Four-photon Rabi model with a Kerr term: can a converged truncation be trusted?

A doublet (σz = ±1, σ₊ = σ₋† = |↑⟩⟨↓|) couples to an untruncated oscillator a. In units of a's quantum,
H = a†a + 0.5σz + 0.025a†²a² + 0.01(a⁴ + a†⁴)(σ₊ + σ₋).
Among the states that H connects to |2,↓⟩ (two quanta), the lowest level seems to settle when a few are kept. Is that plateau the sector's ground energy?

Bounds are rounded outwards (lower ones down, upper ones up). Gaps and percentages come from the printed numbers, and the percentage for the plateau is rounded up.

a⁴σ₊ annihilates |2,↓⟩, and a†⁴σ₊ and a†⁴σ₋ alternately generate |2,↓⟩, |6,↑⟩, |10,↓⟩, |14,↑⟩, |18,↓⟩, …. In this chain d(n) = ⟨n|H|n⟩ and β(n) = ⟨n−1|H|n⟩², counting sites from 0.
|8j+2,↓⟩: d(2j) = (8j+2) − 0.5 + 0.025(8j+2)(8j+1) = 1.6j² + 8.6j + 1.55, β(2j) = 0.0001(8j+2)(8j+1)(8j)(8j−1).
|8j+6,↑⟩: d(2j+1) = (8j+6) + 0.5 + 0.025(8j+6)(8j+5) = 1.6j² + 10.2j + 7.25, β(2j+1) = 0.0001(8j+6)(8j+5)(8j+4)(8j+3).
Thus d = 1.55, 7.25, 11.75, 19.05, 25.15, 34.05, 41.75, 52.25, … and β = 0, 0.036, 0.504, 2.4024, 7.344, 17.556, 35.88, 65.772, ….

Cut after sites 1, 2, 3, 4, 6 and 8, the chain gives the upper bounds 1.54369120, 1.54363619, 1.54363543, 1.54363542, 1.54363542 and 1.54363542.

Further along, a flat wave of alternating sign has about this energy:
n | (d(n) + d(n+1))/2 | β(n+1) | β(n+2) | mean d minus both √β
2 | 15.4 | 2.4024 | 7.344 | 11.1
4 | 29.6 | 17.556 | 35.88 | 19.4
10 | 91.4 | 391.644 | 552.72 | 48.1
20 | 258.4 | 5096.532 | 6132.456 | 109
40 | 832.4 | 73218.948 | 80604.888 | 278
100 | 4474.4 | 2677117.716 | 2784593.064 | 1170
200 | 16944.4 | 41889243.396 | 42728577.624 | 3936
400 | 65884.4 | 662763318.756 | 669397122.744 | 14268

For any weight q > 0, a link can lower the energy by at most qψ(n)² + (β/q)ψ(n−1)², by a completed square. So H ≥ diag R, with R(n) = d(n) − q(n) − β(n+1)/q(n+1) and q(0) = 0. The weights q(2j) = 0.02(8j+2)(8j+1) and q(2j+1) = 0.02(8j+6)(8j+5) give, for n ≥ 1,
R(2j) = 1.6j² + 8.6j + 1.55 − 0.02(8j+2)(8j+1) − 0.005(8j+4)(8j+3) = 7.84j + 1.45,
R(2j+1) = 1.6j² + 10.2j + 7.25 − 0.02(8j+6)(8j+5) − 0.005(8j+8)(8j+7) = 7.84j + 6.37.
So the lowest energy is E ≥ R(0) = 1.49.

Now keep up to 4 sites exact. Beyond site 3, R(n) ≥ R(4) = 17.13 ≥ x = 1.54362, so there the pivots of H − x, eliminated inwards by p(n) = d(n) − x − β(n+1)/p(n+1), are at least q(n). From q(4) = 6.12, rounding down:
p(3): 17.50638 − 7.344/6.12 → 16.30638
p(2): 10.20638 − 2.4024/16.30638 → 10.05905
p(1): 5.70638 − 0.504/10.05905 → 5.65627
p(0): 0.00638 − 0.036/5.65627 → 0.00001
All are positive, so E ≥ 1.54362. Each row below is a separate certificate, whose pivots keep more digits than the worked ones. With S = d(0) − E ≈ 0.00636:
last site kept | lower (pivots) | upper (chain cut there) | gap/S | time
1 | 1.54336 | 1.54370 | 0.053 | 5 ms
2 | 1.5436323 | 1.5436362 | 6.1e-4 | 6 ms
3 | 1.543635370 | 1.543635428 | 9.1e-6 | 5 ms

So the plateau is the lowest level, to within 0.0008% of S. The last trial state peaks on site 0, |2,↓⟩, with ⟨a†a⟩ ≈ 2.00 and ⟨σz⟩ ≈ −0.998 (uncertified). The first bound is short by 843% of S.